When does the well (1 + 5r)/(1 + r)⁵ first bind in the s wave? Pointwise and averaged bounds

Take H = −∇² − g v(r) (ħ = 1, mass ½) in the continuum in three dimensions, with v(r) = (1 + 5r)/(1 + r)⁵. Bound states with ℓ = 0 appear at g = g₁, g₂, …. Write the radial function at zero energy as f/r, and bound g₁ by iterating from f₀ = 1. Compare the start 1 − 1/(1 + r)³, and the case of v multiplied by 1/(1 + r)².

Bounds are rounded outwards (lower ones down, upper ones up), and Temple's parameter ρ is rounded down. Errors and gaps come from the printed numbers.

Let h = Gf be the bounded solution of −h″ = v f with h(0) = 0. G has a positive kernel and eigenvalues 1/gⱼ, so g₁ lies between the extremes of f/Gf for any positive f (Collatz–Wielandt). Put fₙ₊₁ = Gfₙ and y = 1 + r.

v f₀ = 5/y⁴ − 4/y⁵
f₁ = 1/2 − 5/(6y²) + 1/(3y³)
f₀/f₁ has its minimum 1/(1/2) = 2 at r = ∞, and diverges at r = 0. Indeed f₀ − 2f₁ = z²(5 − 2z)/3 ≥ 0, with z = 1/y.
v f₁ = 5/(2y⁴) − 2/y⁵ − 25/(6y⁶) + 5/y⁷ − 4/(3y⁸)
f₂ = 89/504 − 5/(12y²) + 1/(6y³) + 5/(24y⁴) − 1/(6y⁵) + 2/(63y⁶)
f₁/f₂ has its minimum (1/2)/(89/504) = 252/89 ≈ 2.8315 at r = ∞, and has its maximum, from the slopes, (2/3)/(1/7) = 14/3 ≈ 4.6667 at r = 0. Indeed f₁ − (252/89)f₂ = z²(1 − z)(185 + 111z − 204z² + 48z³)/534 ≥ 0, with z = 1/y.
v f₂ = 445/(504y⁴) − 89/(126y⁵) − 25/(12y⁶) + 5/(2y⁷) + 3/(8y⁸) − 5/(3y⁹) + 52/(63y¹⁰) − 8/(63y¹¹)
f₃ = 857/15120 − 445/(3024y²) + 89/(1512y³) + 5/(48y⁴) − 1/(12y⁵) − 1/(112y⁶) + 5/(168y⁷) − 13/(1134y⁸) + 4/(2835y⁹)
f₂/f₃ has its minimum (89/504)/(857/15120) = 2670/857 ≈ 3.1155 at r = ∞, and has its maximum, from the slopes, (1/7)/(17/405) = 405/119 ≈ 3.4034 at r = 0. Then f₄ is found in the same way, but not written out.

G is symmetric, so aᵢ₊ⱼ = ∫₀^∞ v fᵢ fⱼ dr depends only on i + j, and each aₖ/aₖ₊₁ is a Rayleigh quotient above g₁.
a₀ = 5/3 − 1 = 2/3 ≈ 0.6666667
a₁ = 5/6 − 1/2 − 5/6 + 5/6 − 4/21 = 1/7 ≈ 0.1428571, a₀/a₁ = 14/3 ≈ 4.666667
a₂ = 445/1512 − 89/504 − 5/12 + 5/12 + 3/56 − 5/24 + 52/567 − 4/315 = 17/405 ≈ 0.04197531, a₁/a₂ = 405/119 ≈ 3.403361
a₃ = 36494/2837835 ≈ 0.01285980, a₂/a₃ = 119119/36494 ≈ 3.264071
a₄ = 101468/25540515 ≈ 0.003972825, a₃/a₄ = 164223/50734 ≈ 3.236942

Temple's inequality needs a number ρ ≤ g₂. Here Tr G = ∫ r v dr = 1/2 = 0.5, so g₁ ≤ a₁/a₂ ≤ 3.404 gives g₂ ≥ 1/(1/2 − 1/3.404) ≥ 4.84. With ρ = 4.84, g₁ ≥ (ρaₖ₊₁ − aₖ)/(ρaₖ₊₂ − aₖ₊₁) if the numerator is positive, and k = 0 gives about 0.0247619/0.0603034. The row for fₙ gives the extremes of fₙ₋₁/fₙ, and then Temple's lower and Rayleigh's upper bound from the unrounded moments up to a₂ₙ, each pair with its relative gap.

iterate | least ratio | greatest | gap/g₁ | Temple | Rayleigh | gap/g₁
f₁ | 2.00 | none | open | 0.41 | 3.41 | 93%
f₂ | 2.83 | 4.67 | 57% | 3.182 | 3.2370 | 1.7%
f₃ | 3.11 | 3.41 | 9.3% | 3.2266 | 3.22950 | 0.090%
f₄ | 3.199 | 3.265 | 2.0% | 3.22891 | 3.229080 | 0.0053%

A validated node count gives 3.2290542 < g₁ < 3.2290543, and g₂ ≈ 13.42. Measured from the middle of that interval, the last step divided the least ratio's error by 4.0 and Rayleigh's by 17. Knowing g₂ ≥ 13.4 would raise Temple's bound at f₂ to 3.22830, and cut its error from 1.5% to 0.023%.

Starting instead from f₀ = 1 − 1/(1 + r)³:
v f₀ = 5/y⁴ − 4/y⁵ − 5/y⁷ + 4/y⁸
f₁ = 3/7 − 5/(6y²) + 1/(3y³) + 1/(6y⁵) − 2/(21y⁶)
f₀/f₁ has its minimum 1/(3/7) = 7/3 ≈ 2.3333 at r = ∞, and has its maximum, from the slopes, 3/(17/42) = 126/17 ≈ 7.4118 at r = 0. Indeed f₀ − (7/3)f₁ = z²(1 − z)(35 + 3z + 3z² − 4z³)/18 ≥ 0, with z = 1/y.
v f₁ = 15/(7y⁴) − 12/(7y⁵) − 25/(6y⁶) + 5/y⁷ − 4/(3y⁸) + 5/(6y⁹) − 8/(7y¹⁰) + 8/(21y¹¹)
f₂ = 2179/15120 − 5/(14y²) + 1/(7y³) + 5/(24y⁴) − 1/(6y⁵) + 2/(63y⁶) − 5/(336y⁷) + 1/(63y⁸) − 4/(945y⁹)
f₁/f₂ has its minimum (3/7)/(2179/15120) = 6480/2179 ≈ 2.9738 at r = ∞, and has its maximum, from the slopes, (17/42)/(557/5040) = 2040/557 ≈ 3.6625 at r = 0.
a₀ = 5/3 − 1 − 5/3 + 8/7 + 5/9 − 2/5 = 94/315 ≈ 0.2984127
a₁ = 5/7 − 3/7 − 5/6 + 10/21 + 8/147 + 5/8 − 43/63 + 6/35 − 5/66 + 2/21 − 8/273 = 219607/2522520 ≈ 0.08705858, a₀/a₁ = 752752/219607 ≈ 3.427723
a₂ = 604001/22702680 ≈ 0.02660483, a₁/a₂ = 1976463/604001 ≈ 3.272284
So a₁/a₂ gives g₁ ≤ 3.273, an error of 1.4% instead of 5.6%, and f₁/f₂ lies between 2.97 and 3.67, a gap of 22% instead of 57%.

For v multiplied by 1/(1 + r)², from f₀ = 1:
v f₀ = 5/y⁶ − 4/y⁷
f₁ = 7/60 − 1/(4y⁴) + 2/(15y⁵)
f₀/f₁ has its minimum 1/(7/60) = 60/7 ≈ 8.5714 at r = ∞, and diverges at r = 0. Indeed f₀ − (60/7)f₁ = z⁴(15 − 8z)/7 ≥ 0, with z = 1/y.
v f₁ = 7/(12y⁶) − 7/(15y⁷) − 5/(4y¹⁰) + 5/(3y¹¹) − 8/(15y¹²)
f₂ = 2357/237600 − 7/(240y⁴) + 7/(450y⁵) + 5/(288y⁸) − 1/(54y⁹) + 4/(825y¹⁰)
f₁/f₂ has its minimum (7/60)/(2357/237600) = 27720/2357 ≈ 11.761 at r = ∞, and has its maximum, from the slopes, (1/3)/(1/55) = 55/3 ≈ 18.333 at r = 0. Indeed f₁ − (27720/2357)f₂ = z⁴(1 − z)(13155 + 6139z + 6139z² + 6139z³ − 22736z⁴ + 8064z⁵)/141420 ≥ 0, with z = 1/y.
a₀ = 1 − 2/3 = 1/3 ≈ 0.3333333
a₁ = 7/60 − 7/90 − 5/36 + 1/6 − 8/165 = 1/55 ≈ 0.01818182, a₀/a₁ = 55/3 ≈ 18.33333
a₂ = 43/32175 ≈ 0.001336441, a₁/a₂ = 585/43 ≈ 13.60465
a₃ ≈ 0.00010175049, a₂/a₃ ≈ 13.13450
a₄ ≈ 7.7955173×10⁻⁶, a₃/a₄ ≈ 13.05244
Tr G = 7/60 ≈ 0.11667 and g₁ ≤ a₁/a₂ ≤ 13.61 allow ρ = 23.1. Temple's quotient at f₂ is about 0.00101399/0.0000783260, so the moments give 12.945 ≤ g₁ ≤ 13.053, while f₁/f₂ lies between 11.7 and 18.4. These gaps are 0.83% and 51% of the node count's g₁ ≈ 13.03.